When does a Dirac level dive? Critical couplings of the well 1/r^(1/3)

In the continuum in three dimensions (ħ = c = 1, unit mass), the radial Dirac equations are G′ + κG/r = (1 + E − V)F and F′ − κF/r = (1 − E + V)G. Here V = −ζf, with f = 1/r^(1/3). For κ = −1, 1 and −2, bound the ζ at which the lowest level reaches the lower continuum, E = −1. Errors are relative to that ζ.

Bounds are rounded outwards (lower ones down, upper ones up). Errors come from the printed numbers.

At E = −1, eliminating F leaves the form ∫[(G′ + κG/r)²/(ζf) + (2 − ζf)G²] dr, which is positive until the level dives. Completing the square with any y(r) gives ζ ≥ inf L, where L = (2 + y′ − 2κy/r)/((1 + y²)f). Setting the form to zero for a trial G, with averages in G², gives ζ ≤ (1 + √(1 + PK))/P, with P = ⟨f⟩ and K = ⟨(G′/G + κ/r)²/f⟩. From a simple start, and with coefficients from convex optimization, each step adds the term that does best and can be rounded and proved in interval arithmetic, with near ties going to the shorter formula. A few of the others, picked by rank, are compared with it, using unrounded and uncertified optima. The tables give L at a few radii, the lower bound's error, and the time to round and prove it. Errors are measured from the middle of a validated node count's interval.

Take κ = −1.
1. With y = 0.4, L = (2 + 0.8/r)/(1.16f) ≥ 2.4, tightest at r ≈ 0.80.
2. Adding ln(1 + 2r) removes 96% of the error. That gain would be 98% as large with 1/(2 + r) and 64% with e^(−2r). With y = 0.156 + 0.2497 ln(1 + 2r), y′ + 2y/r = 0.312/r + 0.4994(ln(1 + 2r)/r + 1/(1 + 2r)) and L ≥ 2.5525, tightest at r ≈ 0.63 and 3.0.
3. Adding e^(−5r) removes 79% of the error. That gain would be 94% as large with 1/(0.2 + r) and 44% with r e^(−r). With y = 0.148 + 0.2524 ln(1 + 2r) − 0.068e^(−5r), y′ + 2y/r = 0.296/r + 0.5048(ln(1 + 2r)/r + 1/(1 + 2r)) + 0.068(5 − 2/r)e^(−5r) and L ≥ 2.5579, tightest at r ≈ 0.78 and 3.3.
4. Adding r/(0.05 + r) removes 62% of the error. That gain would be 90% as large with r/(0.25 + r²) and 53% with r/(0.0025 + r²). With y = 0.06 + 0.2482 ln(1 + 2r) − 0.0435e^(−5r) + 0.09676r/(0.05 + r), y′ + 2y/r = 0.12/r + 0.4964(ln(1 + 2r)/r + 1/(1 + 2r)) + 0.0435(5 − 2/r)e^(−5r) + 1.9352(3 + 40r)/(1 + 20r)² and L ≥ 2.55881, tightest at r ≈ 0.74 and 2.6.
A node count gives 2.559359 < ζ < 2.559360.
step | L(0.2) | L(0.55) | L(1.1) | L(2) | L(4) | error | time
1 | 3.02 | 2.44 | 2.43 | 2.61 | 3.01 | 6.2% | 10 ms
2 | 2.6303 | 2.5529 | 2.5544 | 2.5538 | 2.5540 | 0.27% | 70 ms
3 | 2.5589 | 2.5591 | 2.5588 | 2.5592 | 2.5585 | 0.057% | 0.3 s
4 | 2.55990 | 2.55928 | 2.55932 | 2.55916 | 2.56098 | 0.021% | 0.3 s
G = r e^(−1.1r) has P ≈ 0.978419 and K = ⟨1.1²/f⟩ ≈ 1.29232, so ζ ≤ 2.56006 (0.027%).

Take κ = 1.
1. With y = −0.4, L = (2 + 0.8/r)/(1.16f) ≥ 2.4, tightest at r ≈ 0.80.
2. Adding 1/√r removes 98% of the error. That gain would be 97% as large with r/(0.5 + r). With y = 0.96 − 1.503/√r, y′ − 2y/r = −1.92/r + 3.7575/r^(3/2) and L ≥ 2.952, tightest at r ≈ 1.8.
3. Adding e^(−2r) removes 73% of the error. That gain would be 97% as large with ln(1 + 0.2r). With y = 1.04 − 1.611/√r + 0.21e^(−2r), y′ − 2y/r = −2.08/r + 4.0275/r^(3/2) − 0.42(1 + r)e^(−2r)/r and L ≥ 2.9611, tightest at r ≈ 0.81 and 2.4.
A node count gives 2.96448 < ζ < 2.96449.
step | L(0.2) | L(0.73) | L(1.5) | L(2.6) | L(4) | error | time
1 | 3.02 | 2.40 | 2.50 | 2.74 | 3.01 | 19% | 6 ms
2 | 2.975 | 2.964 | 2.955 | 2.965 | 3.027 | 0.42% | 50 ms
3 | 2.9769 | 2.9614 | 2.9637 | 2.9614 | 2.9840 | 0.11% | 0.2 s
G = r² e^(−1.3r) has P ≈ 0.842883 and K = ⟨(3/r − 1.3)²/f⟩ ≈ 1.48591, so ζ ≤ 2.9670 (0.085%).

Take κ = −2.
1. With y = 0.45, L = (2 + 1.8/r)/(1.2025f) ≥ 3.034, tightest at r ≈ 1.8.
2. Adding ln(1 + r) removes 96% of the error. That gain would be 98% as large with 1/(2 + r). With y = 0.168 + 0.2546 ln(1 + r), y′ + 4y/r = 0.672/r + 0.2546(4 ln(1 + r)/r + 1/(1 + r)) and L ≥ 3.1273, tightest at r ≈ 1.6 and 6.1.
3. Adding r/(0.04 + r²) removes 95% of the error. That gain would be 97% as large with e^(−2r). With y = 0.19 + 0.24338 ln(1 + r) − 0.02566r/(0.04 + r²), y′ + 4y/r = 0.76/r + 0.24338(4 ln(1 + r)/r + 1/(1 + r)) − 3.2075(1 + 15r²)/(1 + 25r²)² and L ≥ 3.1311, tightest at r ≈ 1.2 and 3.1.
A node count gives 3.131309 < ζ < 3.131310.
step | L(0.5) | L(1.2) | L(2) | L(3.1) | L(5) | error | time
1 | 3.696 | 3.093 | 3.038 | 3.129 | 3.356 | 3.1% | 10 ms
2 | 3.2083 | 3.1290 | 3.1279 | 3.1289 | 3.1278 | 0.13% | 80 ms
3 | 3.13200 | 3.13110 | 3.13125 | 3.13110 | 3.13262 | 0.0067% | 0.1 s
G = r² e^(−1.1r) has P ≈ 0.797230 and K = ⟨1.1²/f⟩ ≈ 1.55558, so ζ ≤ 3.13174 (0.014%).

The local and trial bounds alone prove that κ = −1 dives before κ = 1, and prove that κ = 1 dives before κ = −2.